Density-matrix conditions for a truncated tetrahedron in the Hubbard model

The 12 sites have one orbital each, and the 18 bonds are 1–2–…–12, 1–3, 1–10, 2–7, 4–12, 5–12, 6–8 and 9–11. The Hamiltonian is H = −Σ tᵢⱼhᵢⱼ + U Σ nᵢ↑nᵢ↓, where hᵢⱼ = Σσ (c†ᵢσ cⱼσ + h.c.) hops along a bond. The hopping tᵢⱼ is 0.5 on 1–10, 2–7, 3–4, 5–6, 8–9 and 11–12, and 1 on the other bonds, with U = 8.

We bound E₀, the lowest energy of this finite lattice model with 14 electrons and any spin, by minimizing ⟨H⟩ under conditions that every two-electron density matrix obeys. The dual solutions are verified in interval arithmetic.

Bounds are rounded outwards (lower ones down, upper ones up). Gaps, gains and their percentages come from the printed numbers.

The one-electron levels are −2.500, −1.914 (three times), 0.500 (twice), 0.914 (three times) and 1.500 (three times), so 14 free electrons leave an open shell, with two in the three orbitals at 0.914. The best determinant found, which breaks spin symmetry with |n↑ − n↓| up to 0.96, gives E₀ ≤ 10.602 and a Lanczos vector of spin 0 over 627,264 determinants gives E₀ ≤ 9.537, a correlation energy of 1.065.

Averaged over spin rotations and the 24 permutations of the sites that preserve H, the one- and two-electron density matrices have 268 distinct entries, which fix ⟨H⟩ and are tied by ⟨Σnᵢ⟩ = 14 and ⟨c†c(Σnᵢ − 14)⟩ = 0. Condition D asks for ⟨A†A⟩ ≥ 0 for every combination A of products cc, which gives blocks of 78 singlet and 66 triplet pairs. Alone, it lets all 91 electron pairs take the ground state of two electrons with the one-body terms divided by 13. That energy is at least −0.3674 for a singlet and −0.3396 for a triplet, so E₀ ≥ 91×(−0.3674) = −33.4334. This puts 11.90 electrons in one orbital.

Q does the same for c†c†, and G for c†c less a constant, with 144 charge and 144 spin operators. T1 and T2 ask for ⟨A†A + AA†⟩ ≥ 0 with A made of ccc or of c†cc, in which three-electron terms cancel. Here their terms lie on at most two sites or on one of the 28 connected triples. Symmetry splits the blocks further.

conditions | largest block | seconds | E₀ ≥ | gap/correlation energy
DQ | 24 | 0.2 | 5.531 | 376%
DG | 36 | 0.8 | 4.879 | 437%
DQG | 36 | 0.8 | 7.768 | 166%
DQG + T1 | 47 | 1.0 | 8.151 | 130%
DQG + T2 terms within a bond | 36 | 0.8 | 8.010 | 143%
DQG + T2 terms on any two sites | 102 | 1.6 | 8.299 | 116%
DQG + T1 + T2 | 144 | 4.7 | 8.654 | 83%

The optima found violate the missing conditions by these lowest eigenvalues, for A with a unit vector of coefficients over distinct products of spin orbitals.

optimum | Q (singlet, triplet) | G (charge, spin) | T1 (spin ½, 3/2) | T2 (spin ½, 3/2)
D | −5.3, −5.3 | −15, −71 | −4.0, −2.5 | −22, −21
DQ | imposed | −0.47, −0.62 | −0.10, ≥ 0 | −0.55, −0.57
DG | −0.17, −0.057 | imposed | −0.11, −0.0025 | −0.20, −0.084
DQG | imposed | imposed | −0.061, ≥ 0 | −0.073, −0.047
DQG + T1 | imposed | imposed | imposed | −0.048, −0.044

A most violated T2 operator at the DQG optimum has 0.2%, 82.9% and 16.9% of its weight on one, two and three sites. Of the 0.886 that T1 and T2 gain together, T1 alone brings 43% and T2 within bonds 27%. Taking one block out of DQG lowers its unrounded bound by 2.712 for Q's singlets, 0.470 for G's spin block, 0.275 for D's singlets, 0.061 for G's charge block and 0.042 for Q's triplets, and by under 0.001 for D's triplets. Some of the uncertified optimal moments compare with the symmetry-averaged trial state's as follows.

moment | DQ | DQG | all five | trial state
⟨n₁↑n₁↓⟩ | 0.171 | 0.177 | 0.185 | 0.185
⟨h₁₂⟩ | 0.697 | 0.616 | 0.595 | 0.556
⟨h₁,₁₀⟩ | 0.825 | 0.612 | 0.662 | 0.526
⟨S₁·S₂⟩ | −0.252 | −0.101 | −0.104 | −0.076
⟨S₁·S₁₀⟩ | −0.489 | −0.214 | −0.251 | −0.259
natural occupation 6 | 1.798 | 1.409 | 1.505 | 1.403
natural occupation 7 | 0.744 | 0.935 | 0.926 | 0.847
natural occupation 8 | 0.744 | 0.935 | 0.926 | 0.847
natural occupation 9 | 0.744 | 0.935 | 0.926 | 0.847

As U varies, the first three rungs give these lower bounds.

U | best determinant | trial spin | E₀ ≤ | DQ | DG | DQG | last gap/correlation energy
−4 | −32.298 | 0 | −33.996 | −189.186 | −35.043 | −34.481 | 29%
1 | −8.691 | 0 | −8.915 | −9.621 | −9.226 | −9.091 | 79%
2 | −5.018 | 0 | −5.629 | −7.192 | −6.497 | −6.135 | 83%
4 | 1.186 | 0 | 0.034 | −2.785 | −2.067 | −1.078 | 97%
8 | 10.602 | 0 | 9.537 | 5.531 | 4.879 | 7.768 | 166%
16 | 27.256 | 0 | 26.486 | 21.737 | 16.078 | 24.320 | 281%